Eight spin-½ electrons on Haldane's sphere at 2l = 12 with gate-screened repulsion, total spin 0

N = 8 spin-½ electrons share the 13 orbitals of one Landau level on a sphere, a finite shell with l = 6. That is the value 2l = 2 N − 4 of the Haldane–Rezayi ν = 1/2 state. With n_m the number of pairs of angular momentum 2l − m (spin triplets for odd m, singlets otherwise), and Haldane's pseudopotentials V_m as coefficients,
H = 0.8557 n₀ + 0.3897 n₁ + 0.277 n₂ + 0.2228 n₃ + 0.1905 n₄ + 0.1691 n₅ + 0.1541 n₆ + 0.1432 n₇ + 0.1353 n₈ + 0.1296 n₉ + 0.1256 n₁₀ + 0.1231 n₁₁ + 0.1219 n₁₂.
These are the rounded values for 1/r − 1/√(r² + 100) (in units of e²/εℓ) in the n = 0 Landau level, with r the chord in magnetic lengths ℓ and radius √6. There is no neutralizing background. Bound the lowest energy E with total spin S = 0.

Bounds are rounded outwards (lower ones down, upper ones up), and the certificate's constant down. Gaps come from the printed numbers.

The 13 numbers n_m ≥ 0 sum to 28, of which S(S + 1)/2 + 3N(N − 2)/8 = 18 are triplets. Spread evenly over the pair states they give 8.071, the mean energy of all 143,143 states with S = S_z = 0. The best S = 0 vector in 21,773 occupation states (5 s) gives E ≤ 6.145. Gaps to the upper bound are given as shares of the 1.926 gained below that mean.

Minimizing ⟨H⟩ over mean n_m, under conditions that every state obeys, bounds E from below. The rank-k density multipole has the square G_k = 8 + 2 Σ R_k(m) n_m ≥ 0, where the 6j symbol in R_k(m) = 13(−1)^m{6 6 12−m; 6 6 k} makes it a polynomial in x = (12 − m)(13 − m)/84 − 1: R₁ = x, R₂ = (84 x² + x − 28)/55. The spin density gives G′_k = 24 + 2 (Σ_triplet − 3 Σ_singlet) R_k n_m ≥ 0.
With G₁ alone, the minimum 5.403 has n₃ = 144/17, n₄ = 10 and n₅ = 162/17, where R₁ ≈ 0.071, −0.143, −0.333 and G₁ = 0.
With G₁ and G₂ alone, the minimum 5.781 has n₂ = 66/19, n₃ = 18, n₄ = 11/57 and n₁₂ = 19/3, where R₂ ≈ −0.357, −0.500, −0.481, 1.000 and G₁ = G₂ = 0.
With G₁, …, G₃ alone, the minimum 5.920 has n₁ ≈ 0.336, n₂ = 10, n₃ ≈ 6.78, n₇ ≈ 7.27 and n₉ ≈ 3.61, where R₃ ≈ −0.393, −0.429, −0.143, 0.325, −0.269 and G₁ = G₂ = G₃ = 0.
Each row gives the bound, and the multipole that its minimum violates most (relative to its constant term), both from unrounded n_m.
conditions | E ≥ | gap | worst multipole | time
G_k, k ≤ 1 | 5.403 | 39% | G₂ = −17 | 1 ms
G_k, k ≤ 2 | 5.781 | 19% | G₇ = −17 | 2 ms
G_k, k ≤ 3 | 5.920 | 12% | G′₁ = −8.8 | 2 ms
G_k, k ≤ 4 | 5.920 | 12% | G′₁ = −8.8 | 3 ms
G_k, k ≤ 5 | 5.920 | 12% | G′₁ = −8.8 | 4 ms
G_k, k ≤ 6 | 5.920 | 12% | G′₁ = −8.8 | 4 ms
G_k, k ≤ 8 | 5.920 | 12% | G′₁ = −8.8 | 5 ms
G_k, k ≤ 10 | 5.920 | 12% | G′₁ = −8.8 | 5 ms
G_k, k ≤ 12 | 5.921 | 12% | G′₁ = −8.8 | 9 ms
all G_k, G′_k | 5.928 | 11% | all ≥ 0 | 20 ms
Onsager's choice, subtracting the potential's own multipole expansion, gives 5.162 (gap 51%).

A rounded certificate for the full linear program subtracts
0.1162 G₁ + 0.0584 G₂ + 0.0163 G₃ + 0.0005 G′₁ + 0.0009 G′₆ + 0.0055 (triplets − 18)
from H, leaving the constant −1.46180 and pair energies ≥ 0.26388. So E ≥ 28·0.26388 − 1.46180 ≥ 5.926. The best trial state's excess of 0.219 over that sits, by unrounded values, in G₂ (43%), G₃ (23%), n₅ (9%), n₄ (7%), G′₁ (6%) and G′₆ (5%), with the other 7% in smaller terms. The unrounded certificate, which isn't printed, proves the stronger 5.928.

For cubic O, O†O + OO† has no three-body part, so it constrains the n_m too. Its positivity for O = a†a†a† (T1: 30 blocks up to 4×4, 60 ms) leaves the bound as it is. Adding O = a†a†a (T2: 36 blocks up to 13×13, 0.1 s) gives 6.038 (gap 5.6%). In all, 6.038 ≤ E ≤ 6.145, with the lower bound from the run with T2, whose own certificate isn't printed.

The mean n_m for m ≤ 9 at each optimum, and the structure factor from all the unrounded n_m (uncertified):
m | x | spread evenly | linear program | + T1, T2 | best trial
0 | 0.86 | 2.75 | 0 | 0.00 | 0.02
1 | 0.57 | 5.31 | 0.64 | 2.67 | 3.91
2 | 0.31 | 2.31 | 8.98 | 6.01 | 4.98
3 | 0.07 | 4.38 | 7.72 | 5.72 | 4.25
4 | −0.14 | 1.87 | 0 | 1.96 | 2.11
5 | −0.33 | 3.46 | 0 | 2.85 | 4.28
6 | −0.50 | 1.43 | 0 | 0.80 | 0.69
7 | −0.64 | 2.54 | 6.30 | 3.43 | 3.34
8 | −0.76 | 0.99 | 1.02 | 0.77 | 0.88
9 | −0.86 | 1.62 | 3.33 | 2.52 | 1.72
G_k/8 for k = 1, …, 12, linear program: 0, 0, 0, 0.69, 2.91, 1.39, 0.58, 0.90, 1.02, 0.76, 0.21, 0.58.
+ T1, T2: 0.00, 0.06, 0.24, 1.01, 1.56, 1.11, 0.95, 0.89, 0.88, 0.79, 0.61, 0.62.
Best trial: 0.00, 0.20, 0.38, 0.85, 1.04, 1.09, 1.06, 0.97, 0.82, 0.65, 0.58, 0.92.

The same conditions, spin by spin:
S | E ≥ | E ≤
0 | 6.038 | 6.145
1 | 6.042 | 6.133
2 | 6.051 | 6.146
3 | 6.067 | 6.158
4 | 6.113 | 6.160
No spin is excluded for the ground state. A Zeeman term −B S_z forces S = 4 when B > 0.093.